Two-electron density-matrix bounds for mercaptophosphaethyne (HSCP) with C–P at 1.9 Å, (8e, 8o)

The model geometry is planar Cs, with these bond lengths in Å: C–P 1.55; C–S 1.68; S–H 1.33. Angles: P–C–S 180°, H–S–C 100°. From there C–P is set to 1.9 Å, the pieces moving rigidly. H is the Coulomb Hamiltonian of 8 electrons in the 8 natural orbitals of a ¹A′ CASSCF/cc-pVDZ solution, with 15 inner orbitals (12 a′, 3 a″) kept full. This finite model is defined by its integrals in double precision, and its lower bounds say nothing about the continuum.

Orbitals (Cs labels; main atomic weights):
1 (a′): σ(S–H); S 3p 54%, H 1s 40%
2 (a′): σ(C–P); P 3p 41%, C 2s 32%
3 (a″): π(C–P); P 3p 60%, C 2p 39%
4 (a′): in-plane π(C–P); P 3p 50%, C 2p 48%
5 (a′): in-plane π*(C–P); P 3p 50%, C 2p 48%
6 (a″): π*(C–P); C 2p 54%, P 3p 39%
7 (a′): σ*(C–P); P 3p 53%, C 2s 26%
8 (a′): σ*(S–H); H 1s 49%, S 3p 37%

The determinant Φ with occupations |22220000⟩ lies at −776.5598 hartree. E is H's lowest singlet eigenvalue, in millihartree (mEh) from there, and −E will be called the correlation energy. How closely does each positivity condition bound E, and what does it forbid?

Energy bounds are rounded outwards (lower ones down, upper ones up). The gaps and percentages that follow come from the printed numbers, and are rounded down where marked ≥.

⟨H⟩ is linear in the one- and two-electron density matrices (the moments), so its minimum under conditions that every state obeys is a lower bound, here certified in interval arithmetic. The minimizing moments are called the optimum. With annihilators a, occupations n = a†a and their total N, ⟨B†B⟩ ≥ 0 for any linear combination B of monomials aa (D), a†a† (Q) or a†a (G). For aaa (T1) or a†aa (T2), the three-electron terms cancel in ⟨B†B + BB†⟩ ≥ 0. The moments are spin-invariant, and obey the sum rules ⟨X(N − 8)⟩ = ⟨XS_z⟩ = 0 for X = 1 or a†a. So the 8 electrons form 10 singlet and 18 triplet pairs, as do the 8 holes. The 616 distinct moments fill blocks of these sizes.
operators | A′ | A″
D, Q, spin 0 | 24 | 12
D, Q, spin 1 | 16 | 12
G, spin 0 | 40 | 24
G, spin 1 | 40 | 24
T1, spin 1/2 | 94 | 74
T1, spin 3/2 | 26 | 30
T2, spin 1/2 | 288 | 224
T2, spin 3/2 | 120 | 104

H couples Φ by V = 130 mEh to a function with occupations |22202000⟩ that lies Δ = 328 above it, so those two alone reach about Δ/2 − √(V² + Δ²/4) = −45. Full CI (924 ¹A′ functions) gives a state Ψ with the leading weights |22220000⟩ 0.822, |22202000⟩ 0.048, |22111100⟩ 0.036, |22020200⟩ 0.033, |21211010⟩ 0.013, |21120110⟩ 0.013 and occupations 1.979, 1.949, 1.857, 1.827, 0.174, 0.143, 0.050, 0.021. Ψ proves E ≤ −158.27 and is numerically exact, so a lower bound's gap to that is its own slack. Among cheaper upper bounds, CISD (87 functions) gives −136, CISDT (299 functions) gives −138 and CISDTQ (625 functions) gives −156.87.

In the ladder, Pauli caps each spin orbital at one electron. An eigenvalue is the least value of a condition's mean square over B with coefficients of norm 1, and the last column has those below −10⁻⁵ of the next two conditions, at each optimum.
conditions | E ≥ | gap | gap over −E | seconds | eigenvalues
D | −3869 | 3710.73 | 2345% | 0.1 | Q −3.0, G −12
D+Pauli | −2301 | 2142.73 | 1354% | 0.2 | Q −1.0, G −6.0
DQ | −1000 | 841.73 | 532% | 0.2 | G −3.0, T1 −0.50
DG | −175.49 | 17.22 | 11% | 0.2 | Q −0.072, T1 −0.071
DQG | −170.21 | 11.94 | 7.5% | 0.2 | T1 −0.014, T2 −0.021
DQG+T1 | −164.94 | 6.67 | 4.2% | 0.5 | T2 −0.0077
DQG+T2 | −160.33 | 2.06 | 1.3% | 3.6 | –
DQG+T1+T2 | −160.33 | 2.06 | 1.3% | 4.9 | –

D alone lets orbital 2 [σ(C–P)] hold 3.95 electrons, and Pauli closes 42% of the D gap.

The D+Pauli optimum violates Q, for example on orbital 2 [σ(C–P)]. For B = a†₂↑a†₂↓, B†B = (1−n₂↑)(1−n₂↓) = 1 − n₂↑ − n₂↓ + n₂↑n₂↓ has the mean 0.010 in Ψ, but −0.995 in that optimum. In all, Q closes 61% of the D+Pauli gap. Imposing this inequality alone gives E ≥ −2120, or 14% of the gain from Q.

The DQ optimum violates G, for example on orbitals 1 [σ(S–H)], 2 [σ(C–P)], 7 [σ*(C–P)] and 8 [σ*(S–H)]. Take B₁ = a†₇↑a₈↓ and B₂ = a†₂↑a₁↓.
rounded mean of | Ψ | DQ
B₁†B₁ = (1−n₇↑)n₈↓ = n₈↓ − n₇↑n₈↓ | 0.010 | −0.213
B₂†B₂ = n₁↓(1−n₂↑) = n₁↓ − n₁↓n₂↑ | 0.025 | −0.215
B₁†B₂ = a†₈↓a₇↑a†₂↑a₁↓ = a†₂↑a†₈↓a₇↑a₁↓ | −0.002 | 1.192
The last column's −0.215 for B₂ is already impossible, and the cross term makes it worse. For B = B₁ − B₂, ⟨B†B⟩ = −0.213 − 0.215 − 2×1.192 = −2.812, against 0.039 in Ψ. In all, G closes 99% of the DQ gap. Imposing this 2×2 block alone gives E ≥ −942, or 7.0% of the gain from G. All of G on these 4 orbitals gives E ≥ −882, or 14% of that gain.

The DG optimum violates Q, for example on orbitals 3 [π(C–P)], 4 [in-plane π(C–P)] and 5 [in-plane π*(C–P)]. Take B₁ = a†₅↑a†₅↓, B₂ = a†₄↑a†₄↓ and B₃ = a†₃↑a†₃↓.
rounded mean of | Ψ | DG
B₁†B₁ = (1−n₅↑)(1−n₅↓) = 1 − n₅↑ − n₅↓ + n₅↑n₅↓ | 0.886 | 0.887
B₂†B₂ = (1−n₄↑)(1−n₄↓) = 1 − n₄↑ − n₄↓ + n₄↑n₄↓ | 0.059 | 0.058
B₃†B₃ = (1−n₃↑)(1−n₃↓) = 1 − n₃↑ − n₃↓ + n₃↑n₃↓ | 0.045 | 0.039
B₁†B₂ = a₅↓a₅↑a†₄↑a†₄↓ = a†₄↑a†₄↓a₅↓a₅↑ | −0.223 | −0.243
B₁†B₃ = a₅↓a₅↑a†₃↑a†₃↓ = a†₃↑a†₃↓a₅↓a₅↑ | −0.025 | −0.049
B₂†B₃ = a₄↓a₄↑a†₃↑a†₃↓ = a†₃↑a†₃↓a₄↓a₄↑ | 0.010 | −0.024
For B = B₁ + 3B₂ + 2B₃, the last column gives ⟨B†B⟩ = 0.887 + 9×0.058 + 4×0.039 − 6×0.243 − 4×0.049 − 12×0.024 = −0.377, against 0.279 in Ψ. In all, Q closes 31% of the DG gap. Imposing this 3×3 block alone gives E ≥ −175.23, or 4.9% of the gain from Q. All of Q on these 3 orbitals gives E ≥ −175.23, or 4.9% of that gain.

The DQG optimum violates T1, for example on orbitals 2 [σ(C–P)], 3 [π(C–P)], 6 [π*(C–P)] and 7 [σ*(C–P)]. Take B₁ = a₇↑a₃↑a₂↓ and B₂ = a₆↑a₃↓a₃↑ (braces are anticommutators).
rounded mean of | Ψ | DQG
{B₁†, B₁} = n₂↓n₃↑n₇↑ + (1−n₂↓)(1−n₃↑)(1−n₇↑) = 1 − n₂↓ − n₃↑ − n₇↑ + n₂↓n₃↑ + n₂↓n₇↑ + n₃↑n₇↑ | 0.017 | 0.017
{B₂†, B₂} = n₃↑n₃↓n₆↑ + (1−n₃↑)(1−n₃↓)(1−n₆↑) | 0.003 | 0.000
{B₁†, B₂} = −[n₃↑ + (1−n₃↑)]a†₂↓a†₇↑a₆↑a₃↓ = −a†₂↓a†₇↑a₆↑a₃↓ | −0.004 | −0.009
In the last column B₂ has a mean square of about zero, which by Cauchy–Schwarz leaves no room for such a cross term. For B = B₁ + 2B₂, ⟨B†B + BB†⟩ = 0.017 + 4×0.000 − 4×0.009 = −0.019, against 0.013 in Ψ. In all, T1 closes 44% of the DQG gap. Imposing this 2×2 block alone gives E ≥ −170.13, or 1.5% of the gain from T1. All of T1 on these 4 orbitals gives E ≥ −169.68, or 10% of that gain.

The DQG optimum violates T2, for example on orbitals 2 [σ(C–P)], 3 [π(C–P)], 5 [in-plane π*(C–P)], 6 [π*(C–P)] and 7 [σ*(C–P)]. Take B₁ = a†₅↓a₇↑a₂↓ and B₂ = a†₅↓a₆↑a₃↓.
rounded mean of | Ψ | DQG
{B₁†, B₁} = n₂↓(1−n₅↓)n₇↑ + (1−n₂↓)n₅↓(1−n₇↑) = n₅↓ − n₂↓n₅↓ + n₂↓n₇↑ − n₅↓n₇↑ | 0.0101 | 0.0067
{B₂†, B₂} = n₃↓(1−n₅↓)n₆↑ + (1−n₃↓)n₅↓(1−n₆↑) | 0.0112 | 0.0043
{B₁†, B₂} = [(1−n₅↓) + n₅↓]a†₂↓a†₇↑a₆↑a₃↓ = a†₂↓a†₇↑a₆↑a₃↓ | 0.0042 | 0.0092
In the last column the cross term's size exceeds the Cauchy–Schwarz limit √(0.0067×0.0043) = 0.0054. For B = B₁ − B₂, ⟨B†B + BB†⟩ = 0.0067 + 0.0043 − 2×0.0092 = −0.0074, against 0.0129 in Ψ. In all, T2 closes 83% of the DQG gap. Imposing this 2×2 block alone gives E ≥ −170.12, or 0.9% of the gain from T2. All of T2 on these 5 orbitals gives E ≥ −168.15, or 21% of that gain.

The DQG+T1 optimum violates T2, for example on orbitals 2 [σ(C–P)], 3 [π(C–P)], 4 [in-plane π(C–P)] and 6 [π*(C–P)]. Take B₁ = a†₆↓a₆↑a₃↑, B₂ = a†₄↓a₄↑a₃↑ and B₃ = a†₂↓a₃↑a₂↑.
rounded mean of | Ψ | DQG+T1
{B₁†, B₁} = n₃↑n₆↑(1−n₆↓) + (1−n₃↑)(1−n₆↑)n₆↓ = n₆↓ + n₃↑n₆↑ − n₃↑n₆↓ − n₆↑n₆↓ | 0.0142 | 0.0145
{B₂†, B₂} = n₃↑n₄↑(1−n₄↓) + (1−n₃↑)(1−n₄↑)n₄↓ | 0.0111 | 0.0111
{B₃†, B₃} = n₂↑(1−n₂↓)n₃↑ + (1−n₂↑)n₂↓(1−n₃↑) | 0.0102 | 0.0100
{B₁†, B₂} = [n₃↑ + (1−n₃↑)]a†₄↓a†₆↑a₆↓a₄↑ = a†₄↓a†₆↑a₆↓a₄↑ | 0.0051 | 0.0077
{B₁†, B₃} = −[n₃↑ + (1−n₃↑)]a†₂↓a†₆↑a₆↓a₂↑ = −a†₂↓a†₆↑a₆↓a₂↑ | −0.0026 | −0.0038
{B₂†, B₃} = −[n₃↑ + (1−n₃↑)]a†₂↓a†₄↑a₄↓a₂↑ = −a†₂↓a†₄↑a₄↓a₂↑ | 0.0063 | 0.0080
For B = B₁ − B₂ + B₃, the last column gives ⟨B†B + BB†⟩ = 0.0145 + 0.0111 + 0.0100 − 2×0.0077 − 2×0.0038 − 2×0.0080 = −0.0034, against 0.0075 in Ψ. In all, T2 closes 69% of the DQG+T1 gap. Imposing this 3×3 block alone gives E ≥ −164.83, or 2.4% of the gain from T2. All of T2 on these 4 orbitals gives E ≥ −164.80, or 3.0% of that gain.

The optima's moments, here and above, are uncertified. In this selection, n with no arrow counts both spins, and S is an orbital's spin.
rounded mean of | Ψ | DQG+T1+T2 | DQG+T1 | DQG | DQ
n₁ | 1.979 | 1.979 | 1.978 | 1.978 | 1.000
n₂ | 1.949 | 1.947 | 1.943 | 1.941 | 1.000
n₃ | 1.857 | 1.850 | 1.846 | 1.841 | 1.000
n₄ | 1.827 | 1.822 | 1.818 | 1.803 | 1.000
n₅ | 0.174 | 0.179 | 0.184 | 0.199 | 1.000
n₆ | 0.143 | 0.151 | 0.154 | 0.158 | 1.000
n₇ | 0.050 | 0.052 | 0.056 | 0.060 | 1.000
n₈ | 0.021 | 0.021 | 0.021 | 0.022 | 1.000
a†₅↑a†₅↓a₄↓a₄↑ | −0.223 | −0.224 | −0.229 | −0.235 | 0.000
a†₆↑a†₆↓a₃↓a₃↑ | −0.192 | −0.194 | −0.200 | −0.196 | −0.002
a†₈↑a†₈↓a₁↓a₁↑ | −0.095 | −0.095 | −0.096 | −0.098 | 0.005
S₃·S₄ | −0.024 | −0.027 | −0.028 | −0.037 | 1.006
S₃·S₆ | −0.019 | −0.018 | −0.022 | −0.018 | 0.041

So −160.33 ≤ E ≤ −158.27. CISD provably holds at least 136/170.21 ≥ 79.9% of the correlation energy by DQG, and 136/160.33 ≥ 84.8% by DQG+T1+T2.